Building the Kantorovich potential of five electrons on 10 sites of a square lattice

A finite lattice model has five electrons, at most one per site. The sites are A (2,0), B (1,1), C (2,1), D (3,1), E (0,2), F (1,2), G (2,2), H (1,3), J (2,3), K (3,3):

      A
    B C D
  E F G
    H J K

The Coulomb pair energy 100/r is rounded to w = 100, 71, 50, 45, 35, 33, 32 at squared distances r² = 1, 2, 4, 5, 8, 9, 10. The mean occupations are ρ = A 0.6, B 0.9, C 0.4, D 0.3, E 0.6, F 0.2, G 0.4, H 0.6, J 0.3, K 0.7. A plan is a mixture of configurations (lists of occupied sites) with these means, and V is the least mean repulsion of any plan. No quantum state with these occupations has less.

The pair energies are
   B   C   D  E   F   G   H   J   K
A 71 100  71 35  45  50  32  33  32
B    100  50 71 100  71  50  45  35
C        100 45  71 100  45  50  45
D            32  45  71  35  45  50
E               100  50  71  45  32
F                   100 100  71  45
G                        71 100  71
H                           100  50
J                               100

Given any potential u on the sites, call a configuration's repulsion minus its sum of u its net energy. If c is the lowest of the 252 net energies, averaging gives V ≥ c + Σ u_i ρ_i. Start from the Fermi–Amaldi potential, 4/5 of Σ_{j≠i} w_ij ρ_j, rounded: u = A 181, B 205, C 268, D 203, E 185, F 297, G 262, H 199, J 244, K 160. The lowest is CDEFJ, with c = 604 − 268 − 203 − 185 − 297 − 244 = −593, so V ≥ −593 + 1041 = 448.

If every lowest configuration has at most k electrons in a set S, but ρ(S) > k, raising u on S by δ gains δ(ρ(S) − k), until a fuller configuration ties. Each step scans many sets for an S with a large gain. It lists the configurations that are lowest, then one that ties with them soonest and its present net energy.
1. S = BEGHK has ρ = 3.2 but gets 1 from CDEFJ. CEGHK has 4 there, at 580 − 268 − 185 − 262 − 199 − 160 = −494, so δ = 99/3 = 33. Now u = (181, 238, 268, 203, 218, 297, 295, 232, 244, 193), c = −626, V ≥ 520.6.
2. S = ABCDHJK has ρ = 3.8 but gets 3 from CDEFJ, CEGHK. CDEHK has 4 there, at 505 − 268 − 203 − 218 − 232 − 193 = −609, so δ = 17. Now u = (198, 255, 285, 220, 218, 297, 295, 249, 261, 210), c = −677, V ≥ 534.2.
3. S = ABCD has ρ = 2.2 but gets at most 2 from CDEFJ, CDEHK, CEGHK. BCDHK has 3 there, at 560 − 255 − 285 − 220 − 249 − 210 = −659, so δ = 18. Now u = (216, 273, 303, 238, 218, 297, 295, 249, 261, 210), c = −713, V ≥ 537.8.
4. S = ABCEG has ρ = 2.9 but gets 2 from BCDHK, CDEFJ, CDEHK. ABGHK has 3 there, at 533 − 216 − 273 − 295 − 249 − 210 = −710, so δ = 3. Now u = (219, 276, 306, 238, 221, 297, 298, 249, 261, 210), c = −719, V ≥ 540.5.
5. S = ABCEFG has ρ = 3.1 but gets at most 3 from ABGHK, BCDEJ, BCDHK, CDEFJ, CDEHK. ACEFJ has 4 there, at 595 − 219 − 306 − 221 − 297 − 261 = −709, so δ = 10. Now u = (229, 286, 316, 238, 231, 307, 308, 249, 261, 210), c = −749, V ≥ 541.5.
6. S = ABDEFK has ρ = 3.3 but gets 3 from ABGHK, ACEFJ, BCDEJ, CDEFJ. ABDEJ has 4 there, at 498 − 229 − 286 − 238 − 231 − 261 = −747, so δ = 2. Now u = (231, 288, 316, 240, 233, 309, 308, 249, 261, 212), c = −755, V ≥ 542.1.
7. S = BEFK has ρ = 2.4 but gets 2 from ABDEJ, ABGHK, ACEFJ, BCDEJ, CDEFJ. ABEGK has 3 there, at 518 − 231 − 288 − 233 − 308 − 212 = −754, so δ = 1. Now u = (231, 289, 316, 240, 234, 310, 308, 249, 261, 213), c = −757, V ≥ 542.5.
8. S = BF has ρ = 1.1 but gets 1 from ABDEJ, ABEGK, ABGHK, ACEFJ, BCDEJ, BCEHK, CDEFJ. ABDFJ has 2 there, at 576 − 231 − 289 − 240 − 310 − 261 = −755, so δ = 2. Now u = (231, 291, 316, 240, 234, 312, 308, 249, 261, 213), c = −759, V ≥ 542.7.

The lowest configurations can now be mixed into ρ, and such a plan attains the bound:
probability | configuration | repulsion | sum of u
0.3 | ABGHK | 71 + 50 + 32 + 32 + 71 + 50 + 35 + 71 + 71 + 50 = 533 | 1292
0.3 | BCEHK | 100 + 71 + 50 + 35 + 45 + 45 + 45 + 71 + 32 + 50 = 544 | 1303
0.1 | ABDEJ | 71 + 71 + 35 + 33 + 50 + 71 + 45 + 32 + 45 + 45 = 498 | 1257
0.1 | ABDFJ | 71 + 71 + 45 + 33 + 50 + 100 + 45 + 45 + 45 + 71 = 576 | 1335
0.1 | ABEGK | 71 + 35 + 50 + 32 + 71 + 71 + 35 + 50 + 32 + 71 = 518 | 1277
0.1 | CDEFJ | 100 + 45 + 71 + 50 + 32 + 45 + 45 + 100 + 45 + 71 = 604 | 1363
Hence V = 0.3·533 + 0.3·544 + 0.1·498 + 0.1·576 + 0.1·518 + 0.1·604 = 542.7, which is 108.21 below the mean field, Σ_{i<j} w_ij ρ_i ρ_j = 650.91. Relative to that 108.21, the gap was 88% initially, 7.9% after step 2, 2.0% after step 4, 0.55% after step 6 and 0.18% after step 7.

Since c doesn't depend on ρ, the same u is a tangent bound for every other density:
charge moved | tangent bound | exact | an optimal plan
0.1 from F to J | 542.7 − 0.1·51 = 537.6 | 538.8 | 0.4 ABGHK + 0.2 ABDEJ + 0.2 BCEHK + 0.1 BCEJK + 0.1 CDEFJ
0.3 from C to A | 542.7 − 0.3·85 = 517.2 | 521.5 | 0.3 ABGHK + 0.2 ABEHK + 0.1 ABDEJ + 0.1 ABDFJ + 0.1 ABEGK + 0.1 ADEFJ + 0.1 BCEHK
0.3 from H to G | 542.7 + 0.3·59 = 560.4 | 563.7 | 0.3 ABEGK + 0.3 ABGHK + 0.1 BCDEJ + 0.1 BCDFJ + 0.1 BCEGK + 0.1 CDEFJ
0.6 from K to D | 542.7 + 0.6·27 = 558.9 | 569.3 | 0.3 ABDGH + 0.2 BCDEH + 0.1 ABDEJ + 0.1 ABDFJ + 0.1 ACEFK + 0.1 BCDEJ + 0.1 BDEGH